Which solvable potential comes closest to an attractive power law?

In the continuum in three dimensions, H = −∇² + V(r) (ħ = 1, mass ½), with V(r) = −1/√r. With n radial nodes, bound the levels (n = 0, ℓ = 1), (n = 1, ℓ = 0), (n = 1, ℓ = 1) and (n = 2, ℓ = 0) by pointwise comparison with solvable potentials. Errors, in brackets, are relative to the binding energy.

Bounds are rounded outwards (lower ones down, upper ones up). Errors and the gap come from the printed numbers.

Let U be V plus the centrifugal term. If U − W ≥ c everywhere, min–max puts each level above c plus W's level, and U − W ≤ c puts it below. Each c is proved in interval arithmetic, for rounded parameters. Only some of the forms tried are listed. On each side the last is the best, leaving aside any that barely improves on a simpler one. Errors are measured from the middle of the node count's interval.

For n = 0, ℓ = 1, U = −1/√r + 2/r², and a validated node count gives −0.28662 < E < −0.28661.
- The Coulomb form, W = s(s − 1)/r² − b/r, has the level −b²/(2n + 2s)². With s = 2 and b = 1.26: W = 2/r² − 1.26/r and U − W ≥ −0.1985, tightest at r ≈ 6.4. Adding −(1.26/4)² ≈ −0.0992 gives E ≥ −0.298 (4.0%).
- The Pöschl–Teller form, W = α²s(s − 1)/sinh²(αr) − α²b(b + 1) sech²(αr), has the level −α²(b − s − 2n)² if b > s + 2n. With α = 0.14, s = 1.56 and b = 3: W = 0.01712256/sinh²(0.14r) − 0.2352 sech²(0.14r) and U − W ≥ −0.25046, tightest at r ≈ 3.5 and 9.3. Adding −(0.14·1.44)² ≈ −0.040643 gives E ≥ −0.2912 (1.6%).
- From below, the search found no gain from moving s away from 2 in the Coulomb form.
- Kratzer, with s = 3.62 and b = 3.7: W = 9.4844/r² − 3.7/r and U − W ≤ 0.0006, tightest at r ≈ 6.0. Adding −(3.7/7.24)² ≈ −0.2612 gives E ≤ −0.260 (9.3%).
- Pöschl–Teller, with α = 0.067, s = 2 and b = 9.65: W = 0.008978/sinh²(0.067r) − 0.4613457525 sech²(0.067r) and U − W ≤ 0, tightest at r ≈ 7.8. Adding −(0.067·7.65)² ≈ −0.2627 gives E ≤ −0.262 (8.6%).
- The trigonometric Rosen–Morse form, W = s(s − 1)α²/sin²(αr) − bα cot(αr), has the level −b²/(2n + 2s)² + α²(n + s)² inside a wall at π/α. With α = 0.078, s = 2.29 and b = 1.43: W = 0.0179727444/sin²(0.078r) − 0.11154 cot(0.078r) and U − W ≤ −0.2198, tightest at r ≈ 3.9 and 9.7. Adding 0.17862² − (1.43/4.58)² ≈ −0.06558 gives E ≤ −0.2853 (0.46%).
The gap is 2.1%. This is how far the two best curves lie from U:
r | 2.7 | 4.6 | 7.4 | 11 | 16
probability inside r | 2% | 15% | 50% | 84% | 98%
Pöschl–Teller, below | 0.00649 | 0.00212 | 0.00154 | 0.00154 | 0.01790
trigonometric Rosen–Morse, above | 0.00393 | 0.00028 | 0.00035 | 0.00017 | 0.00506

For n = 1, ℓ = 0, U = −1/√r, and a validated node count gives −0.26321 < E < −0.26320.
- Coulomb, with s = 1 and b = 1.26: W = −1.26/r and U − W ≥ −0.1985, tightest at r ≈ 6.4. Adding −(1.26/4)² ≈ −0.0992 gives E ≥ −0.298 (13%).
- Pöschl–Teller, with α = 0.2, s = 0.73 and b = 3.26: W = −0.007884/sinh²(0.2r) − 0.555504 sech²(0.2r) and U − W ≥ −0.2765, tightest at r ≈ 0.89 and 9.9. Adding −(0.2·0.53)² ≈ −0.0112 gives E ≥ −0.288 (9.4%).
- The oscillator form, W = s(s − 1)/r² + b²r², has the level b(4n + 2s + 1). With s = 1 and b = 0.0194: W = 0.00037636r² and U − W ≤ −0.3407, tightest at r ≈ 13. Adding 0.0194·7 ≈ 0.1358 gives E ≤ −0.204 (22%).
- Pöschl–Teller, with α = 0.044, s = 1 and b = 13.5: W = −0.378972 sech²(0.044r) and U − W ≤ 0.0017, tightest at r ≈ 12 and ∞. Adding −(0.044·10.5)² ≈ −0.2134 gives E ≤ −0.211 (20%).
- Trigonometric Rosen–Morse, with α = 0.097, s = 1.28 and b = 1.1: W = 0.0033721856/sin²(0.097r) − 0.1067 cot(0.097r) and U − W ≤ −0.24669, tightest at r ≈ 12. Adding 0.22116² − (1.1/4.56)² ≈ −0.00928 gives E ≤ −0.2559 (2.8%).

For n = 1, ℓ = 1, U = −1/√r + 2/r², and a validated node count gives −0.20981 < E < −0.20980.
- Coulomb, with s = 2 and b = 1.65: W = 2/r² − 1.65/r and U − W ≥ −0.1516, tightest at r ≈ 11. Adding −(1.65/6)² ≈ −0.0756 gives E ≥ −0.228 (8.7%).
- Pöschl–Teller, with α = 0.092, s = 1.42 and b = 4.91: W = 0.0050479296/sinh²(0.092r) − 0.2456091984 sech²(0.092r) and U − W ≥ −0.19711, tightest at r ≈ 3.6 and 17. Adding −(0.092·1.49)² ≈ −0.018791 gives E ≥ −0.2160 (3.0%).
- Oscillator, with s = 2 and b = 0.013: W = 2/r² + 0.000169r² and U − W ≤ −0.2903, tightest at r ≈ 19. Adding 0.013·9 ≈ 0.1170 gives E ≤ −0.173 (18%).
- Pöschl–Teller, with α = 0.032, s = 2 and b = 17.2: W = 0.002048/sinh²(0.032r) − 0.32055296 sech²(0.032r) and U − W ≤ 0, tightest at r ≈ 16 and ∞. Adding −(0.032·13.2)² ≈ −0.1784 gives E ≤ −0.178 (15%).
- Trigonometric Rosen–Morse, with α = 0.051, s = 2.41 and b = 1.67: W = 0.0088384581/sin²(0.051r) − 0.08517 cot(0.051r) and U − W ≤ −0.17838, tightest at r ≈ 19. Adding 0.17391² − (1.67/6.82)² ≈ −0.029716 gives E ≤ −0.2080 (0.86%).

For n = 2, ℓ = 0, U = −1/√r, and a validated node count gives −0.19756 < E < −0.19755.
- Coulomb, with s = 1 and b = 1.65: W = −1.65/r and U − W ≥ −0.1516, tightest at r ≈ 11. Adding −(1.65/6)² ≈ −0.0756 gives E ≥ −0.228 (15%).
- Pöschl–Teller, with α = 0.13, s = 0.65 and b = 5.32: W = −0.00384475/sinh²(0.13r) − 0.56821856 sech²(0.13r) and U − W ≥ −0.2157, tightest at r ≈ 0.96 and 17. Adding −(0.13·0.67)² ≈ −0.0076 gives E ≥ −0.224 (13%).
- Oscillator, with s = 1 and b = 0.00909: W = 0.0000826281r² and U − W ≤ −0.2516, tightest at r ≈ 25. Adding 0.00909·11 ≈ 0.1000 gives E ≤ −0.151 (24%).
- Pöschl–Teller, with α = 0.024, s = 1 and b = 21.5: W = −0.27864 sech²(0.024r) and U − W ≤ 0.0003, tightest at r ≈ 22 and ∞. Adding −(0.024·16.5)² ≈ −0.1568 gives E ≤ −0.156 (21%).
- Trigonometric Rosen–Morse, with α = 0.059, s = 1.43 and b = 1.34: W = 0.0021404669/sin²(0.059r) − 0.07906 cot(0.059r) and U − W ≤ −0.19335, tightest at r ≈ 1.8 and 21. Adding 0.20237² − (1.34/6.86)² ≈ 0.00280 gives E ≤ −0.1905 (3.6%).

By these comparisons, the step from (n = 0, ℓ = 1) up to (n = 1, ℓ = 0) is between −0.003 and 0.036, which leaves their order open.